Bounds on the lowest ²Σ⁺ and ⁴Σ⁺ levels of BBe⁶⁺ at R = 1.5 bohr

Three electrons move in the continuum around fixed nuclei: B and Be are a distance R apart, where R = 1.5. In atomic units Ĥ = h₁ + h₂ + h₃ + 1/r₁₂ + 1/r₁₃ + 1/r₂₃, with h = −∇²/2 − 5/r_B − 4/r_Be. Energies omit the nuclear repulsion, 20/1.5 ≈ 13.333. The point group is C∞v, of whose rotations about the z axis only multiples of 45° are used to sort the states. In each of the sectors ²Σ⁺ (totally symmetric) and ⁴Σ⁺, the levels are E₀ ≤ E₁ ≤ …, with each multiplet counted once. Enclose E₀.

Bounds are rounded outwards (lower ones and ρ down, upper ones up). Percentage gaps come from the printed numbers.

The simplest bound unites the centres. With the hydrogen-like g_A = −∇²/2 − 9/r_A, h = (5/9)g_B + (4/9)g_Be, so dropping the repulsion and filling each g's shells gives at least −91.125 for doublets (1s² 2s) and −60.75 for quartets (1s 2s 2p). The states of h below −1.83 are counted by the eigenvalues above 1 of its Birman–Schwinger kernel. Expanding that in 1300 Sturmians, with a bound on the rest, shows that eigenvalue number 32 is at most 0.975, so there are only 31: 11×σ + 6×π + 3×δ + φ. Gaussian orbitals |i⟩ approximate those, and 4×σ + 2×π more allow for correlation. Bounds on their residuals prove h ≥ Σ eᵢ|i⟩⟨i| − 1.83(1 − P), where P projects on all 39. These are the main ones used below, with their radius about the centre of charge, their mean inverse distance from each kind of centre (which shows where they sit) and their e:

orbital | √⟨r²⟩ | ⟨1/r_B⟩ | ⟨1/r_Be⟩ | e
1σ | 0.740 | 4.99 | 0.67 | −15.205
2σ | 0.905 | 0.70 | 3.96 | −11.377
3σ | 0.857 | 1.37 | 1.26 | −6.312
1π | 1.09 | 1.18 | 0.80 | −5.798
4σ | 1.5 | 1.31 | 0.52 | −5.064
5σ | 1.7 | 0.56 | 1.10 | −4.275
1δ | 1.7 | 0.68 | 0.62 | −3.462
6σ | 2.0 | 0.67 | 0.68 | −3.130
1φ | 2.4 | 0.46 | 0.44 | −2.238

Without repulsion a configuration has its bare energy, the sum of its e. Bazley's projection restores part of the repulsion: by Cauchy–Schwarz, 1/r₁₂ is at least the operator that is (Q r₁₂ Q)⁻¹ on a set Q of orbital pairs and 0 elsewhere. One use of it is to split Ĥ into pairs, as half the sum of hᵢ + hⱼ + 2/rᵢⱼ. Each term is then above −25.212 (³Σ⁺) as a triplet and −25.407 (¹Σ⁺) as a singlet. That gives (3/4)(−25.212 − 25.407) ≥ −37.965 for doublets, which have on average 3/2 pairs of each kind, and (3/2)(−25.212) ≥ −37.818 for quartets, whose three pairs are all triplets. With the three projected repulsions kept together, a state with an electron outside P is only known to lie above the other two electrons' bound plus that electron's −1.83. That is a ceiling on the bounds, at −27.739 − 1.83 = −29.569 for doublets and −25.894 − 1.83 = −27.724 for quartets. With all pairs in Q, the sectors with the lowest bounds are:

sector | lowest configuration | bare | configurations | E₀ ≥
²Σ⁺ | (1σ)² 2σ | −15.205 − 15.205 − 11.377 = −41.787 | 2473 | −37.733
²Π | (1σ)² 1π | −15.205 − 15.205 − 5.798 = −36.208 | 3372 | −31.714
²Δ | (1σ)² 1δ | −15.205 − 15.205 − 3.462 = −33.872 | 2411 | −30.012
²Φ | (1σ)² 1φ | −15.205 − 15.205 − 2.238 = −32.648 | 1566 | ceiling
⁴Σ⁺ | 1σ 2σ 3σ | −15.205 − 11.377 − 6.312 = −32.894 | 1028 | −30.215
⁴Π | 1σ 2σ 1π | −15.205 − 11.377 − 5.798 = −32.380 | 1583 | −29.941
⁴Δ | 1σ 2σ 1δ | −15.205 − 11.377 − 3.462 = −30.044 | 1108 | −28.182
⁴Φ | 1σ 2σ 1φ | −15.205 − 11.377 − 2.238 = −28.820 | 715 | ceiling

The next bare energies in ²Σ⁺ are 1σ (2σ)² at −37.959, (1σ)² 3σ at −36.722 and (1σ)² 4σ at −35.474. The next bare energies in ⁴Σ⁺ are 1σ 2σ 4σ at −31.646, 1σ 2σ 5σ at −30.857 and 1σ 2σ 6σ at −29.712. With Q limited to pairs of the lowest orbitals (22 s in all), the ceiling and the first two levels' bounds are:

orbitals | ²Σ⁺ ceiling | E₀ ≥ | E₁ ≥ | ⁴Σ⁺ ceiling | E₀ ≥ | E₁ ≥
2 | −29.959 | −38.182 | −34.837 | −27.753 | −32.236 | −30.988
3 | −29.920 | −38.117 | −34.750 | −27.742 | −30.977 | −30.428
5 | −29.916 | −38.114 | −34.749 | −27.742 | −30.977 | −30.428
8 | −29.875 | −38.069 | −34.735 | −27.738 | −30.419 | −30.184
12 | −29.860 | −38.045 | −34.684 | −27.734 | −30.390 | −29.565
18 | −29.845 | −38.029 | −34.674 | −27.733 | −30.340 | −29.534
31 | −29.834 | −38.014 | −34.653 | −27.732 | −30.317 | −29.525
36 | −29.735 | −37.911 | −34.596 | −27.728 | −30.297 | −29.489
39 | −29.569 | −37.733 | −34.438 | −27.724 | −30.215 | −29.461

For a normalized ψ of K symmetrized correlated Gaussians, λ = ⟨Ĥ⟩ is an upper bound and r = (Ĥ − λ)ψ is the residual. If λ < ρ ≤ E₁, then (Ĥ − E₀)(Ĥ − ρ) ≥ 0, which gives Temple's E₀ ≥ λ − ‖r‖²/(ρ − λ). Even with half its kinetic energy, h is certified to stay above −32. So with T the electrons' kinetic energy and any s > 0, Ĥ + c ≥ (T + s)/2 for c = 96 + s/2. Dividing the product by Ĥ + c discounts the residual's short wavelengths, and gives the weighted bound E₀ ≥ λ − μ(ρ + c)/(ρ − λ) for a certified μ ≥ 2⟨r|(T + s)⁻¹|r⟩. Both norms are rounded up far enough to cover the rounding of λ.

²Σ⁺ has ρ = −34.44, s = 20 and c = 106:

K | λ | ‖r‖² | μ | Temple's bound | weighted bound | seconds
4 | −36.871 | 282 | 0.860 | −152.9 | −62.187 | 0.2
8 | −37.253 | 206 | 0.272 | −110.5 | −44.173 | 0.4
16 | −37.361 | 107 | 0.0611 | −74.0 | −38.858 | 1
32 | −37.386 | 60.8 | 0.0148 | −58.1 | −37.746 | 2.5
64 | −37.3921 | 30.1 | 0.00290 | −47.6 | −37.4624 | 8.9
128 | −37.3933 | 13.8 | 0.000505 | −42.07 | −37.4056 | 32
256 | −37.39347 | 6.61 | 8.40×10⁻⁵ | −39.64 | −37.39551 | 120

In the last row ρ − λ = 2.95347, so the weighted bound subtracts 8.40×10⁻⁵·71.56/2.95347 ≤ 0.00204.

⁴Σ⁺ has ρ = −29.461, s = 20 and c = 106:

K | λ | ‖r‖² | μ | Temple's bound | weighted bound | seconds
4 | −29.411 | 218 | 0.762 | no bound | no bound | 0.2
8 | −29.788 | 194 | 0.436 | −623.1 | −131.840 | 0.4
16 | −30.003 | 142 | 0.219 | −292.0 | −60.930 | 1.3
32 | −30.107 | 82.7 | 0.0694 | −158.2 | −38.330 | 3.4
64 | −30.138 | 43.7 | 0.0161 | −94.7 | −31.959 | 9.7
128 | −30.145 | 21.2 | 0.00353 | −61.2 | −30.541 | 30
256 | −30.1462 | 11.1 | 0.000722 | −46.4 | −30.2269 | 110

In the last row ρ − λ = 0.6852, so the weighted bound subtracts 0.000722·76.539/0.6852 ≤ 0.0807.

Here are the lower bounds together. In brackets is each one's gap to the best upper bound, relative to the ionization energy (the ion's ground energy, from a separate trial function, less this level's upper bound: −27.413 + 37.393 = 9.980 for ²Σ⁺) and the mean electron repulsion (2.623 for ⁴Σ⁺).

method | ²Σ⁺ | ⁴Σ⁺
united centres | −91.125 (538%) | −60.75 (1167%)
bare | −41.787 (44%) | −32.894 (105%)
pairs | −37.965 (5.7%) | −37.818 (292%)
Bazley, 39 orbitals | −37.733 (3.4%) | −30.215 (2.6%)
Temple | −39.64 (23%) | −46.4 (620%)
weighted | −37.39551 (0.020%) | −30.2269 (3.1%)
E₀ ∈ | [−37.39551, −37.39347] | [−30.215, −30.1462]

⁴Σ⁺ − ²Σ⁺ is in [7.17847, 7.24931], and the first row whose bound on ⁴Σ⁺ proves that order is "bare". Adding at least 13.333 for the centres puts ²Σ⁺ above −24.063, at least 5.909 above separated ground-state B³⁺ + Be³⁺ (at most −(5 − 5/16)² − 8 ≤ −29.972, by a screened 1s² trial function). The lowest doublet is ²Σ⁺, as the same methods give ²Π ≥ −31.714, ²Δ ≥ −30.012 and at least −29.569 in every other sector. The lowest quartet is ⁴Σ⁺, as the same methods give ⁴Π ≥ −29.941, ⁴Δ ≥ −28.182 and at least −27.724 in every other sector. The last trial functions have these means, which are not bounds (Σ runs over the electrons or their pairs, and equivalent centres are averaged):

state | kinetic energy | r₁₂ | Σ1/rᵢⱼ | Σ1/r_B | Σ1/r_Be
²Σ⁺ | 29.989 | 1.19 | 4.176 | 10.038 | 5.343
⁴Σ⁺ | 24.924 | 1.32 | 2.623 | 6.912 | 5.783